Levels of a power plus a logarithm in two dimensions, bounded by its classical partition function

In the continuum in two dimensions, H = −∇² + V(r) (ħ = 1, mass ½), with V(r) = r² − 4 ln r. Bound the lowest level E for |m| = 0, 1, 2, 4, 7, 8 and 9, from integrals of the Boltzmann factor e^(−tV). Errors, in brackets, are relative to the kinetic energy.

Bounds are rounded outwards (lower ones down, upper ones up). Errors come from the printed numbers, unless stated otherwise.

Dividing out r^|m| makes each of these levels a ground state in D = 2 + 2|m| dimensions. There the classical partition function is Z = cJ/t^(D/2), with J = ∫r^(D−1) e^(−tV) dr and c = 2^(1−D)/Γ(D/2). Golden–Thompson gives e^(−tE) ≤ Z for every t (Symanzik's bound). One can instead bound the kinetic energy by the density's entropy (log-Sobolev), and then use Gibbs' variational principle. That raises the bound to E ≥ (D ln(e/2) − ln Z)/t, which is exact for an oscillator. For comparison, Hardy's inequality gives E ≥ min[V + 0.25(D − 2)²/r²]. From above, ψ = e^(−tV/2) has the energy ⟨V⟩ + 0.25t²⟨V′²⟩, where V′ = 2r − 4/r. Integrals are enclosed in interval arithmetic, and errors are measured from the middle of a validated node count's interval.

For m = 0, D = 2, c = 1/2 and 1.9077 < E < 1.9078, with a kinetic energy near 0.589.
- Symanzik, at t = 2.6: J ≈ 0.2265 and ln Z ≈ −3.134, so E ≥ 1.205 (119%).
- Log-Sobolev, at t = 1.7: J ≈ 0.49076, so tE is at least about 0.6137 + 1.9356, and E ≥ 1.499 (69%). Numerically, Gibbs' step causes 51% of the unrounded error.
- The trial state, at t = 0.77: ⟨V⟩ ≈ 1.3308 and ⟨V′²⟩ ≈ 5.19481, so E ≤ 2.101 (33%).

The log-Sobolev bound in the other sectors:
|m| | c | t | J | ln Z | lower
1 | 1/8 | 1.5 | 1.580 | −2.433 | 2.44 (12%)
2 | 1/64 | 1.4 | 6.0815 | −3.3630 | 3.717 (3.5%)
4 | 1/12288 | 1.2 | 199.95 | −5.0299 | 6.748 (0.72%)
7 | 1/165150720 | 1.13 | 93312 | −8.4564 | 11.828 (0.17%)
8 | 1/5284823040 | 1.12 | 895011 | −9.70347 | 13.5953 (0.11%)
9 | 1/190253629440 | 1.1 | 1.01871×10⁷ | −10.78809 | 15.3864 (0.084%)

The other two lower bounds, the trial state's upper bound, and the true level with its uncertified kinetic energy:
|m| | Hardy | Symanzik | trial state | E between | ⟨T⟩
1 | 1.06 (120%) | 1.77 (64%) | 2.83 (19%) | 2.591 and 2.592 | 1.28
2 | 2.12 (77%) | 2.60 (55%) | 3.97 (8.1%) | 3.7930 and 3.7931 | 2.18
4 | 4.97 (44%) | 4.63 (52%) | 6.867 (2.2%) | 6.7776 and 6.7777 | 4.10
7 | 9.96 (27%) | 8.16 (52%) | 11.877 (0.53%) | 11.8397 and 11.8398 | 7.06
8 | 11.71 (24%) | 9.40 (52%) | 13.634 (0.37%) | 13.60450 and 13.60451 | 8.06
9 | 13.49 (21%) | 10.67 (52%) | 15.418 (0.27%) | 15.39398 and 15.39399 | 9.05

Hardy beats Symanzik for |m| = 4, 7, 8 and 9, but never beats log-Sobolev here.